Ground-state bootstrap of coupled anharmonic modes

On the whole of ℝ², with ħ = 1, H = ½(p_x² + p_y²) + V and
  V = 0.5x² + x⁴ − y² + 0.25y⁴ + 0.5x²y − 0.5y.
Bound the ground energy E₀ on both sides.

Bounds, including derived ones, are rounded outwards (lower ones down, upper ones up). Widths, growth factors and percentages come from the printed numbers, and keep two significant digits.

The ground state is invariant under x → −x. The partial derivatives of V are
  V_x = 4x³ + xy + x
  V_y = y³ + 0.5x² − 2y − 0.5
Stationarity, ⟨[H, O]⟩ = 0, gives
  O = xp_x: ⟨p_x²⟩ = 4⟨x⁴⟩ + ⟨x²y⟩ + ⟨x²⟩
  O = yp_y: ⟨p_y²⟩ = ⟨y⁴⟩ + 0.5⟨x²y⟩ − 2⟨y²⟩ − 0.5⟨y⟩
  O = p_y: ⟨y³⟩ + 0.5⟨x²⟩ − 2⟨y⟩ − 0.5 = 0
So E₀ = ⟨ε⟩, with ε = 3x⁴ + 0.75y⁴ + 1.25x²y + x² − 2y² − 0.75y.

Every state has ⟨O†O⟩ ≥ 0, and the ground state also has ⟨O†[H, O]⟩ ≥ 0, as O cannot lower its energy. For O = ∂_x + W, with a polynomial W, these are ⟨P⟩ ≥ 0 and ⟨N⟩ ≥ 0, where
  P = xV_x + W² − W_x, N = ½V_xx − 2WV_x + 0.5|∇W|², and likewise in the other variables.

From below:
  O = ∂_x + 1.5x + 0.1xy: P₁ = 4x⁴ + 0.01x²y² + 1.3x²y + 3.25x² − 0.1y − 1.5
  O = ∂_y − 1.1 + 0.2y + 1.2x² + 0.3y²: P₂ = 1.44x⁴ + 0.72x²y² + 1.09y⁴ + 0.98x²y + 0.12y³ − 2.64x² − 2.62y² − 1.54y + 1.01
  ε − 0.5P₁ − 0.5P₂ = 0.28x⁴ − 0.365x²y² + 0.205y⁴ + 0.11x²y − 0.06y³ + 0.695x² − 0.69y² + 0.07y + 0.245
This equals −0.4 + 0.14x² + vᵀGv, where the positive pivots of G's Gaussian elimination show that it is a sum of squares:
  v = (y², x², y, 1), G = [0.205, −0.1825, −0.03, −0.354; −0.1825, 0.28, 0.055, 0.2775; −0.03, 0.055, 0.018, 0.035; −0.354, 0.2775, 0.035, 0.645], pivots ≈ 0.21, 0.12, 0.0068, 0.013
Hence E₀ ≥ −0.4.

From above:
  O = ∂_x + 2.7x: N₃ = −21.6x⁴ − 5.4x²y + 0.6x² + 0.5y + 4.145
  O = ∂_y + 1.8y: N₄ = −3.6y⁴ − 1.8x²y + 8.7y² + 1.8y + 0.62
  −ε − 0.19N₃ − 0.21N₄ + 0.04V_y = 1.104x⁴ + 0.006y⁴ + 0.154x²y + 0.04y³ − 1.094x² + 0.173y² + 0.197y − 0.93775
This equals −1.4 + vᵀGv:
  v = (y², x², y, 1), G = [0.006, 0, 0.02, 0.01; 0, 1.104, 0.077, −0.547; 0.02, 0.077, 0.153, 0.0985; 0.01, −0.547, 0.0985, 0.46225], pivots ≈ 0.0060, 1.1, 0.081, 0.043
Hence E₀ ≤ 1.4.

Give weight 1 to x and y and weight 2 to each momentum. Both conditions, for all O up to a total weight, and stationarity, for products of two such O, form a semidefinite program in the moments. Its least and greatest ⟨H⟩ bound E₀, and its duals are checked exactly. The width between the bounds is relative to the zero-point energy, E₀ − min V ≈ 1.94.

constraints | free moments | lower | upper | width | seconds
⟨V⟩ with position moments only | 8 | −1.7360 | none | — | 0.01
weight 2, without ⟨O†[H, O]⟩ ≥ 0 | 7 | −0.31 | none | — | 0.02
weight 2 (8 operators) | 10 | −0.31 | 1.25 | 0.80 | 0.02
weight 3 (16 operators) | 20 | 0.174 | 0.78 | 0.31 | 0.04
weight 4 (30 operators) | 30 | 0.20828 | 0.267 | 0.030 | 0.1
weight 5 (50 operators) | 48 | 0.2089287 | 0.2101 | 6.0×10⁻⁴ | 0.5
weight 6 (80 operators) | 65 | 0.20893666 | 0.2089440 | 3.8×10⁻⁶ | 2
weight 7 (120 operators) | 93 | 0.20893687 | 0.20893693 | 3.1×10⁻⁸ | 9

Trial states give E₀ ≤ 0.2107 (Hartree product) and E₀ ≤ 0.20893689 (44 oscillator states a variable). The bootstrap's upper bound passes the first at weight 5.

With constraints left out at weight 5, each bound's distance from the opposite end of the best interval, [0.20893687, 0.20893689], grows by the factor in brackets:

restriction | lower | upper
momenta appear in no product | 0.2017 (×880) | 1.01 (×690)
no product of two momenta | 0.20874 (×24) | 0.32 (×95)
⟨O†O⟩ only without momenta | 0.2076 (×160) | 0.236 (×23)
⟨O†[H, O]⟩ ≥ 0 only to weight 4, stationarity kept | 0.20828 (×80) | 0.267 (×50)
⟨O†O⟩ only to weight 4 | 0.20864 (×36) | 0.2190 (×8.7)

The same constraints bound other means. The further columns are uncertified.

mean of | certified at weight 5 | a loose optimum at weight 2, without ⟨O†[H, O]⟩ ≥ 0 | Hartree product state
y | [1.1360, 1.1404] | 0.092 | 1.14
x² | [0.23161, 0.23172] | 0.3270 | 0.23
y² | [1.7045, 1.7091] | 2.06 | 1.71
x²y² | [0.38377, 0.38477] | 0.67 | 0.39
x⁴ | [0.15064, 0.15077] | 0.1146 | 0.15
p_x² | [1.09072, 1.09113] | 0.77 | 1.09

The loose optimum has ⟨x⁴⟩/⟨x²⟩² = 1.07, while the true ratio is in [2.805, 2.811]. The variance of x is at least 0.231, so the dipole sum rule makes its polarizability at least 4 × 0.231² ≥ 0.213. A Gaussian with variances 0.23 and 0.28, centred at (0, 1.2), gives E₀ ≤ 0.2637, above the best upper bound by 2.8% of the zero-point energy.